Ground state of 23 particles with the Yukawa repulsion exp(−r)/r on an oblate spheroid

23 identical classical particles lie on the spheroid ρ² + (z/0.5)² = 1 (ρ is the distance from the z axis). Each of the 253 pairs adds v = exp(−r)/r, with r the straight-line distance. Enclose the lowest energy E₀ over all configurations.

Bounds are rounded outwards (lower ones down, upper ones up). Gaps come from the printed bounds, and shares of the gap are rounded so that they add up.

The tangent in r² at r = 1.45 gives v ≥ 0.35994 − 0.094256r² (rounded outwards). All points lie in a ball of squared radius 1, so Σ_pairs r² ≤ 529, and E₀ ≥ 41.2. A regular 23-gon at ρ = 1 has the distances 0.272, 0.54, 0.797, 1.039, 1.262, 1.462, 1.634, 1.776, 1.885, 1.958, 1.995. Unrounded, they give v = 2.80, 1.08, 0.566, 0.340, 0.224, 0.159, 0.119, 0.0954, 0.0806, 0.0721, 0.0681, so E₀ ≤ 128.9.

The best of 600 numerical descents (point group C1), with its particles grouped by place on the meridian, and with distances and energies from the unrounded positions:
particles | ρ | z | azimuths φ (°) | nearest r | Σv within
5 | 0.56 to 0.58 | 0.41 | 38 110 182 254 326 | 0.63 | 5.3746
13 | 0.99 to 1 | −0.05 to 0.05 | 0 28 55 83 111 138 166 194 222 249 277 305 333 | 0.482 | 28.2986
5 | 0.56 to 0.58 | −0.41 | 2 74 146 218 290 | 0.63 | 5.3746
Pairs between rows add 23.3260 (1 with 2), 7.8020 (1 with 3), 23.3260 (2 with 3). The total, verified and rounded up, gives E₀ ≤ 93.502.

Let K(x, x′) = Σ_m K_m(s, s′) cos m(φ − φ′), s being the place on the meridian. If each K_m is a positive semidefinite form in a few functions of s, then Σ_ij K, with i = j included, is a sum of squares. Subtracting it and sharing the one-body terms among the pairs gives E₀ ≥ 253 min [v − 2K(x, x′) + W(x) + W(x′)] with W = −K(x, x)/22. With functions adapted to the trial configuration above, a semidefinite program picks K at sampled positions, and the minimum is then bounded rigorously on small cells that cover all positions. Its dual, the relaxed optimum, is a pair distribution that no configuration need have. The table gives its (uncertified) particle count and mean z in zones cut midway between the rows above. Gaps are relative to 23a|v′(a)| = 43.6, with a = 0.483 the median nearest distance.
functions for m = 0, 1, … | relaxed optimum | lower bound | gap | seconds
4 3 1 1 | 1.42 at 0.49, 20.1 at ≈0, 1.48 at −0.49 | 75.5 | 41% | 5.9
6 3 3 2 1 1 | 2.95 at 0.45, 17.11 at ≈0, 2.94 at −0.45 | 87.47 | 14% | 7.2
8 6 5 4 3 2 1 1 1 | 4.63 at 0.42, 13.74 at ≈0, 4.63 at −0.42 | 92.44 | 2.4% | 8.4
11 8 7 7 6 5 4 3 2 2 1 1 1 | 5.24 at 0.4, 12.54 at ≈0, 5.22 at −0.4 | 93.357 | 0.33% | 12
13 11 10 10 9 8 7 6 5 5 4 3 2 2 1 1 1 | 5.32 at 0.4, 12.36 at ≈0, 5.32 at −0.4 | 93.417 | 0.19% | 32

A harmonic costs nothing on a thin ring where its own sum vanishes. On the trial's largest row, the unrounded angles give Σ_ij cos m(φ − φ′) = 0, 0, 0.004, 2×10⁻⁹, 0, 1×10⁻⁵, 3×10⁻⁵, 0, 0, 0.05, 0, 0, 168.84, 0 for m = 1 to 14. Of the best kernel's gap of 0.085 (with shares from unrounded values), 15% is the trial's Σ_ij K, led by m = 0 (11%). Passing from sampled positions to whole cells loses 49%, and the rest is pairs above the minimum.

The number n of particles with |z| < 0.5 cos(5π/16) ≈ 0.278 is 13 in the trial and 12.36 in the best kernel's relaxed optimum. Once n is fixed, pairs with two, one or no particles there can have separate minima. For n = 13 a new kernel gives 78 × 0.37047 + 130 × 0.369105 + 45 × 0.367588 ≥ 93.421. One more kernel is made for n = 0 to 12 together and one for n = 14 to 23 together (77 s in all), and each n takes the best bound from any kernel, the earlier ones included:
n | E, at least
0 to 10 | 93.513
11 | 93.468
12 | 93.424
13 | 93.421
14 | 93.462
15 | 93.514
16 to 23 | 93.565
Bounds above 93.502 rule out all but n = 11 to 14 for a ground state. In all, 93.421 ≤ E₀ ≤ 93.502, a gap of 0.19% against the tangent's 120%.